Relaxation rate of a birth–death process with saturable gain

A count n = 0, 1, 2, … rises by one at rate b(n) = 16(n + 1)/(n + 3) (saturable gain) and falls by one at rate d(n) = n + 6 min(n, 3) (decay + service). Bound the generator's gap Δ, with no cut-off on n.

Bounds are rounded outwards (lower ones down, upper ones up), and the constant B in Hardy's inequality is rounded up. Percentages come from the printed bounds.

For any observable f, the differences f(n+1) − f(n) decay under a tridiagonal matrix whose row n is −d(n), a(n) = b(n) + d(n+1), −b(n+1). Constants drop out, so its lowest level is Δ. A positive trial vector with successive ratios v(n) gives Chen's Barta-type bound Δ ≥ inf κ(n), κ = a(n) − d(n)/v(n−1) − b(n+1)v(n).
With v = 1, κ = (n² + 7n − 20)/[(n + 3)(n + 4)] for n ≥ 3, and runs 13/3, 5.4, 89/15, 5/21, 3/7, 5/9, …. Its least value is at n = 3, so Δ ≥ 5/21.
With v = 4/3, κ = (3n³ + 23n² + 178n + 24)/[12(n + 3)(n + 4)] for n ≥ 3, and runs 5/3, 3.95, 529/90, 47/28, 27/14, 2.16, …. Its least value is at n = 0, so Δ ≥ 5/3.

From π(n+1)/π(n) = b(n)/d(n+1), the equilibrium π runs 0.386, 0.294, 0.168, 0.077, 0.037, 0.019, 0.0093, 0.0046, 0.0023, …, with median 1. Hardy's inequality gives Δ ≥ 1/(4B), where B is the largest product of a tail's probability and the resistance Σ1/(πb) between it and the median. From the unrounded π, the largest on each side are 1/b(0) = 3/16 for n = 0 and 0.0367 × 4.61 for n ≥ 5. So Δ ≥ 1/(4 × 0.188) ≥ 1.32.

To force κ ≥ x, take p(n) = b(n+1)v(n) from the pivots p(n) = a(n) − x − b(n)d(n)/p(n−1):
n | b | d | a | p at x = 2.93, rounded down | at 2.95, up
0 | 16/3 | 0 | 37/3 | 9.403 | 9.384
1 | 8 | 7 | 22 | 13.11 | 13.09
2 | 9.6 | 14 | 30.6 | 17.41 | 17.39
3 | 32/3 | 21 | 98/3 | 16.87 | 16.84
4 | 80/7 | 22 | 241/7 | 16.59 | 16.55
5 | 12 | 23 | 36 | 16.43 | 16.38
6 | 112/9 | 24 | 337/9 | 16.33 | 16.27
7 | 12.8 | 25 | 38.8 | 16.27 | 16.19
8 | 144/11 | 26 | 441/11 | 16.24 | 16.12
9 | 40/3 | 27 | 124/3 | 16.23 | 16.06
10 | 176/13 | 28 | 553/13 | 16.25 | 15.99
11 | 96/7 | 29 | 306/7 | 16.3 | 15.9
12 | 208/15 | 30 | 673/15 | 16.41 | 15.76
13 | 14 | 31 | 46 | 16.62 | 15.52
14 | 240/17 | 32 | 801/17 | 17 | 15.06
15 | 128/9 | 33 | 434/9 | 17.68 | 14.11
16 | 272/19 | 34 | 937/19 | – | 11.87
17 | 14.4 | 35 | 50.4 | – | 4.991
18 | 304/21 | 36 | 1081/21 | – | −55.89
As p(15) ≥ (6/5)b(16), continue with v = 6/5. Then κ(16 + j) − 2.93 ≥ (50j³ + 2111j² + 27199j + 88060)/[300(j + 19)(j + 20)] ≥ 0, so Δ ≥ 2.93. The pivot −55.89 shows that a finite block has a level at or below 2.95, so Δ ≤ 2.95.

The same two tests, with x optimized:
pivots kept | tail v | Δ ≥ | Δ ≤ | width over the best upper bound | seconds
4 | 4/3 | 1.92 | 5.62 | 126% | 0.06
7 | 11/8 | 2.61 | 3.97 | 46% | 0.07
11 | 11/9 | 2.911 | 3.17 | 8.8% | 0.09
14 | 7/6 | 2.9355 | 2.997 | 2.1% | 0.08
18 | 9/8 | 2.93925 | 2.9452 | 0.20% | 0.09
21 | 11/10 | 2.93944 | 2.94015 | 0.024% | 0.08
25 | 11/10 | 2.93945 | 2.93949 | 0.0014% | 0.09

So 2.93945 ≤ Δ ≤ 2.93949, a width of 0.0014% of the upper bound. Hardy reaches 45% of that bound, and v = 4/3 reaches 57%. The test function n has ⟨b⟩/Var n ≈ 7.73/2.12, about 1.24 times that bound (uncertified).